Lower bounds from smaller clusters, for charges (+4, −1, −2, −1) of masses (2, 1.5, 1.5, 1)

Four point charges move in continuous three-dimensional space, with H = Σ pᵢ²/2mᵢ + Σᵢ<ⱼ qᵢqⱼ/rᵢⱼ and ħ = 1. Particles 1 to 4 have charges +4, −1, −2, −1 and masses 2, 1.5, 1.5, 1. E is the bottom of the spectrum, at zero total momentum. Labels such as 12 name groups of particles. Bound E by splitting H.

Bounds are rounded outwards (lower ones down, upper ones up). Gaps, and percentages of them, come from the printed numbers.

If H is split into pieces, E is at least the sum of their ground energies. An attraction −g/r with kinetic energy νk²/2, where the momentum k is conjugate to the separation, has the ground energy −g²/(2ν). An isolated pair has ν = 1/mᵢ + 1/mⱼ:
attracting pairs | g | ν | energy alone
12 | 4 | 7/6 | −48/7
13 | 8 | 7/6 | −192/7
14 | 4 | 1.5 | −16/3

Drop the repulsions (23, 24, 34) and divide each particle's kinetic energy equally among its attractions. Rounded down, the pairs get ν₁₂ = ν₁₃ = 5/6; ν₁₄ = 7/6, so E ≥ −½[16/(5/6) + 64/(5/6) + 16/(7/6)] ≥ −54.86. Better, particle 1 gives all to 13. Then ν₁₂ = 2/3; ν₁₃ = 7/6; ν₁₄ = 1, and E ≥ −½[16/(2/3) + 64/(7/6) + 16/1] ≥ −47.43.

At zero total momentum p₁ can be eliminated, and any combination Σcₙpₙ with cⱼ − cᵢ = 1 (and c₁ = 0) is conjugate to the separation of i and j. A semidefinite program picks
k₁₂ = p₂ + 0.106p₃ + 0.205p₄, ν₁₂ = 1.018
k₁₃ = 0.332p₂ + p₃ + 0.341p₄, ν₁₃ = 1.148
k₁₄ = 0.122p₂ + 0.064p₃ + p₄, ν₁₄ = 1.321
To three decimals, Σνk² is 1.164p₂² + 1.165p₃² + 1.497p₄² + 0.999p₂·p₃ + p₂·p₄ + 0.996p₃·p₄, and twice the kinetic energy is 1.167p₂² + 1.167p₃² + 1.5p₄² + p₂·p₃ + p₂·p₄ + p₃·p₄. Unrounded, the latter minus the former is positive semidefinite. So E ≥ −½[16/1.018 + 64/1.148 + 16/1.321] ≥ −41.79.

A triple can also keep part of a repulsion. Each takes a positive part of the kinetic form, which fixes its three ν (rounded here, with their shares of the isolated values; the rest of each is spent in triples that lack that pair). Its energy is at least inf (hφ)/φ for its Hamiltonian h and any φ > 0 (Barta). Here log φ is a polynomial of 255 terms in compactified distances, and Bernstein expansions verify the infimum. With optimized shares:
123: potential −2.84/r₁₂ − 5.2/r₁₃ + 2/r₂₃, with ν₁₂ = 0.6853 (59%), ν₁₃ = 0.7570 (65%), ν₂₃ = 0.6898 (52%). Its pair 13 alone would have −17.86, and the triple is above −18.831.
124: potential −1.16/r₁₂ − 1.32/r₁₄ + 1/r₂₄, with ν₁₂ = 0.4517 (39%), ν₁₄ = 0.6342 (42%), ν₂₄ = 0.5878 (35%). Its pair 12 alone would have −1.489, and the triple is above −1.720.
134: potential −2.8/r₁₃ − 2.68/r₁₄ + 2/r₃₄, with ν₁₃ = 0.4091 (35%), ν₁₄ = 0.7891 (53%), ν₃₄ = 0.6935 (42%). Its pair 13 alone would have −9.582, and the triple is above −10.061.
So E ≥ −18.831 − 1.720 − 10.061 ≥ −30.62.

From above, 200 correlated Gaussians give E ≤ −30.39, in ball arithmetic. Relative to that energy:
pieces | E ≥ | gap | seconds
pairs, equal shares | −54.86 | 81% | –
pairs, tuned shares | −47.43 | 56% | –
pairs, mixed momenta | −41.79 | 38% | 0.03
triples | −30.62 | 0.76% | 53
Thus −30.62 ≤ E ≤ −30.39, from the row for triples. Triples close 98% of the gap that pairs leave.

The rest is uncertified. The triples' own trial energies add up to −30.52, so up to about 43% of their gap comes from bounding them, and the rest from the splitting. With the repulsions dropped, the best triples would give about −41.5. In the Gaussian state the repulsion is 3.94 (23), 0.924 (24) and 2.40 (34), or 64% of the pairs' gap of 11.40. Each triple's mean in that state exceeds its bound. The last column is the loss, relative to |E|, of the best splitting without that triple and its copies.
triple | mean | excess, over all copies | loss without it
123 | −18.749 | 0.082 | 18%
124 | −1.673 | 0.047 | 3.6%
134 | −9.977 | 0.084 | 13%

The relaxations' optimal ⟨1/r⟩, beside the Gaussian state's:
pairs | coupling | pairs' optimum | triples' optimum | Gaussians
12 | −4 | 3.93 | 2.2 | 2.20
13 | −8 | 6.97 | 6.7 | 6.77
14 | −4 | 3.03 | 1.4 | 1.26
23 | +2 | dropped | 1.9 | 1.97
24 | +1 | dropped | 0.93 | 0.924
34 | +2 | dropped | 1.2 | 1.20